Frustrating spins 2 and 5/2 on an edge-capped tetrahedron

Sites 1, 2, 3, 5 have spin s = 2; site 4 has spin s = 5/2. H = Σ J Sᵢ·Sⱼ over 8 bonds:
J = 3 on 1–4, 2–4, 3–4
J = 2 on 1–5, 2–5
J = x on 1–2, 1–3, 2–3
As x rises from 0, bound the first point x* at which the ground state's total spin changes.

Bounds are rounded outwards (lower ones down, upper ones up), and the intercepts and slopes of the states' lines are rounded up. Percentages come from the printed bounds.

Write H = A + xB. For x ≤ 0, Lieb–Mattis applies to the sublattices {1,2,3} and {4,5}, of spins 3×2 = 6 and 5/2 + 2 = 9/2, so S = 3/2. Let E be the lowest energy with S = 3/2, and F that of the other 10 sectors. Certified diagonalization (<0.1 s) gives, at x = 0:
S | multiplets | energy ≥ | slope ⟨B⟩ ≤
1/2 | 33 | −63.395 | 5.740
3/2 | 60 | −71.686 | 11.784
5/2 | 75 | −67.545 | 11.630
7/2 | 76 | −61.441 | 11.550
9/2 | 67 | −53.113 | 11.583
The 6 sectors left out have energy ≥ −42.198.

Split B into solvable pieces, with S(…) summing spins:
  0.5 S(1,2,3)² ≥ 0
Subtract the squares' s(s+1) terms, 1.5×6 = 9. So B ≥ −9. By Weyl, F ≥ −67.545 − 9x while E's state at x = 0 gives E ≤ −71.685 + 11.784x, so x* ≥ 4.14/20.784 ≥ 0.199.

E and F are concave, so they lie above their chords and below their states' lines ⟨A⟩ + x⟨B⟩. The spin holds while one of E's lines is under F's chords, and has changed once one of F's lines is under E's chords. A coarse scan first finds the spin changed at x = 2, so start there.
x = 2: E ≥ −53.23 with line −53.45 + 0.111x, and F ≥ −53.894 (S = 1/2) with line −57.564 + 1.836x.
  −71.685 + 11.784x minus F's chord is −4.14 at 0 and 5.777 at 2, so x* ≥ 2×4.14/9.917 ≥ 0.83.
  −57.564 + 1.836x minus E's chord is 14.122 at 0 and −0.662 at 2, so x* ≤ 2×14.122/14.784 ≤ 1.92.
x = 1.5: E ≥ −55.051 with line −67.124 + 8.05x, and F ≥ −55.406 (S = 1/2) with line −61.683 + 4.186x.
  −71.685 + 11.784x minus F's chord is −4.14 at 0 and 1.397 at 1.5, so x* ≥ 1.5×4.14/5.537 ≥ 1.12.
  −61.683 + 4.186x minus E's chord is 10.003 at 0 and −0.353 at 1.5, so x* ≤ 1.5×10.003/10.356 ≤ 1.45.
x = 1.3: E ≥ −56.894 with line −70.007 + 10.088x, and F ≥ −56.308 (S = 1/2) with line −62.529 + 4.787x.
  [0, 1.3] is safe: at worst, at 1.3, −56.892 < −56.308.
  −70.007 + 10.088x minus F's chord is −0.5846 at 1.3 and 0.531 at 1.5, so x* ≥ 1.3 + 0.2×0.5846/1.1156 ≥ 1.404.
  −61.683 + 4.186x minus E's chord is 0.6528 at 1.3 and −0.353 at 1.5, so x* ≤ 1.3 + 0.2×0.6528/1.0058 ≤ 1.430.
x = 1.44: E ≥ −55.5583 with line −68.3161 + 8.8597x, and F ≥ −55.6633 (S = 1/2) with line −61.9951 + 4.3972x.
  −68.3161 + 8.8597x minus F's chord is −0.49049 at 1.3 and 0.105168 at 1.44, so x* ≥ 1.3 + 0.14×0.49049/0.595658 ≥ 1.4152.
  −61.9951 + 4.3972x minus E's chord is 0.61526 at 1.3 and −0.104832 at 1.44, so x* ≤ 1.3 + 0.14×0.61526/0.720092 ≤ 1.4197.
x = 1.417: E ≥ −55.7651 with line −68.6873 + 9.1195x, and F ≥ −55.7653 (S = 1/2) with line −62.1002 + 4.4707x.
  −68.6873 + 9.1195x minus F's chord is −0.52395 at 1.3 and 0.0003315 at 1.417, so x* ≥ 1.3 + 0.117×0.52395/0.5242815 ≥ 1.4169.
  −62.1002 + 4.4707x minus E's chord is 0.60571 at 1.3 and −0.0001181 at 1.417, so x* ≤ 1.3 + 0.117×0.60571/0.6058281 ≤ 1.4170.

So 1.4169 ≤ x* ≤ 1.4170. The width is 0.0071% of the lower end, and Weyl's bound reached 14% of that end. To first order in x, S = 1/2 would cross at (−63.395 + 71.686)/(11.784 − 5.74) ≈ 1.37. Classical spins start to cant near 1.25. Further diagonalization finds a ground state with S = 1/2 at x = 1.42 and 2; S = 3/2 at x = 3; S = 5/2 at x = 4 and 6; S = 7/2 at x = 10; S = 5/2 at x = 20.